Degenerate orbitals and ferromagnetism on a graph of seven sites and 14 bonds

N electrons have the one-particle Hamiltonian T for each spin, and a repulsion U > 0 on every site. Find the lowest eigenvalue E₀ and all ground states for
  (a) T = (2c₁†c₂ + c₁†c₃ + 3c₁†c₄ + c₁†c₅ + c₁†c₆ + c₁†c₇ + 4c₂†c₃ + 2c₂†c₄ + c₂†c₅ + c₃†c₄ + 2c₃†c₅ + c₃†c₆ + 2c₄†c₅ + c₆†c₇ + h.c.) − 2c₁†c₁ + c₃†c₃ − 3c₅†c₅ − 3c₆†c₆ − 4c₇†c₇; N = 2
  (b) T = (2c₁†c₂ + 4c₁†c₃ + 3c₁†c₄ + c₁†c₅ − c₁†c₆ + c₁†c₇ + 4c₂†c₃ + c₂†c₄ + 2c₂†c₅ + 2c₃†c₄ + c₃†c₅ + c₃†c₆ + c₄†c₅ − c₆†c₇ + h.c.) + 4c₁†c₁ + 3c₂†c₂ + 4c₃†c₃ − c₇†c₇; N = 2
  (c) T = (c₁†c₂ + c₁†c₃ + 4c₁†c₄ + c₁†c₅ + c₁†c₆ + c₁†c₇ + 3c₂†c₃ + 2c₂†c₄ + 2c₂†c₅ + 2c₃†c₄ + 4c₃†c₅ + c₃†c₆ + 2c₄†c₅ + c₆†c₇ + h.c.) + c₁†c₁ + 4c₃†c₃ + 6c₄†c₄ + 3c₅†c₅ − c₇†c₇; N = 2
  (d) T = (c₁†c₂ + c₁†c₃ + 2c₁†c₄ + c₁†c₅ + c₁†c₆ + c₁†c₇ + 2c₂†c₃ + c₂†c₄ + c₂†c₅ + c₃†c₄ + c₃†c₅ + c₃†c₆ + c₄†c₅ + c₆†c₇ + h.c.) + c₁†c₁ + c₃†c₃ − c₇†c₇; N = 2

(a) With b = c₁ + 2c₂ + c₃ + c₄, c₁ + 2c₄ + c₅, c₁ + c₆ + c₇, c₂ + 2c₃ + c₅, c₃ + c₆, Σ b†b has T's hoppings and the diagonal (3, 5, 6, 5, 2, 2, 1). So T = Σ b†b − 5Σ c†c, and as the squares and the repulsion are nonnegative, E₀ ≥ −5N = −10. Equality requires that no site is doubly occupied, and that all electrons are in orbitals that every b annihilates. These are spanned by
  φ₁ = (−1, 1, −1, 0, 1, 1, 0)
  φ₂ = (−5, 1, 0, 3, −1, 0, 5)
Filling each with spin up reaches the bound. Sites 6 and 7 belong to one orbital each, so in a ground state each orbital has just one electron. Where two orbitals overlap, avoiding double occupancy then makes their spins symmetric (Mielke and Tasaki). Some of the overlaps link φ₁ and φ₂ at site 1, so the ground states are one multiplet of spin 1, at E₀ = −10.

(b) With b = 2c₁ + c₂ + 2c₃ + c₄, c₁ + c₄ + c₅, c₁ − c₆ + c₇, 2c₂ + c₃ + c₅, c₃ + c₆, Σ b†b has T's hoppings and the diagonal (6, 5, 6, 2, 2, 2, 1). So T = Σ b†b − 2Σ c†c, and E₀ ≥ −2N = −4. The null orbitals are
  φ₁ = (3, 2, −3, −2, −1, 3, 0)
  φ₂ = (−3, 1, 0, 5, −2, 0, 3)
Sites 6 and 7 belong to one orbital each. Some of the overlaps link φ₁ and φ₂ at site 1, so the ground states are one multiplet of spin 1, at E₀ = −4.

(c) With b = c₁ + c₂ + c₃ + 2c₄, c₁ + 2c₄ + c₅, c₁ + c₆ + c₇, c₂ + 2c₃ + 2c₅, c₃ + c₆, Σ b†b has T's hoppings and the diagonal (3, 2, 6, 8, 5, 2, 1). So T = Σ b†b − 2Σ c†c, and E₀ ≥ −2N = −4. The null orbitals are
  φ₁ = (−3, 4, −3, 1, 1, 3, 0)
  φ₂ = (−2, 0, 0, 1, 0, 0, 2)
Sites 6 and 7 belong to one orbital each. Some of the overlaps link φ₁ and φ₂ at site 1, so the ground states are one multiplet of spin 1, at E₀ = −4.

(d) With b = c₁ + c₂ + c₃ + c₄, c₁ + c₄ + c₅, c₁ + c₆ + c₇, c₂ + c₃ + c₅, c₃ + c₆, Σ b†b has T's hoppings and the diagonal (3, 2, 3, 2, 2, 2, 1). So T = Σ b†b − 2Σ c†c, and E₀ ≥ −2N = −4. The null orbitals are
  φ₁ = (−1, 1, −1, 1, 0, 1, 0)
  φ₂ = (−1, 0, 0, 1, 0, 0, 1)
Sites 6 and 7 belong to one orbital each. Some of the overlaps link φ₁ and φ₂ at site 1, so the ground states are one multiplet of spin 1, at E₀ = −4.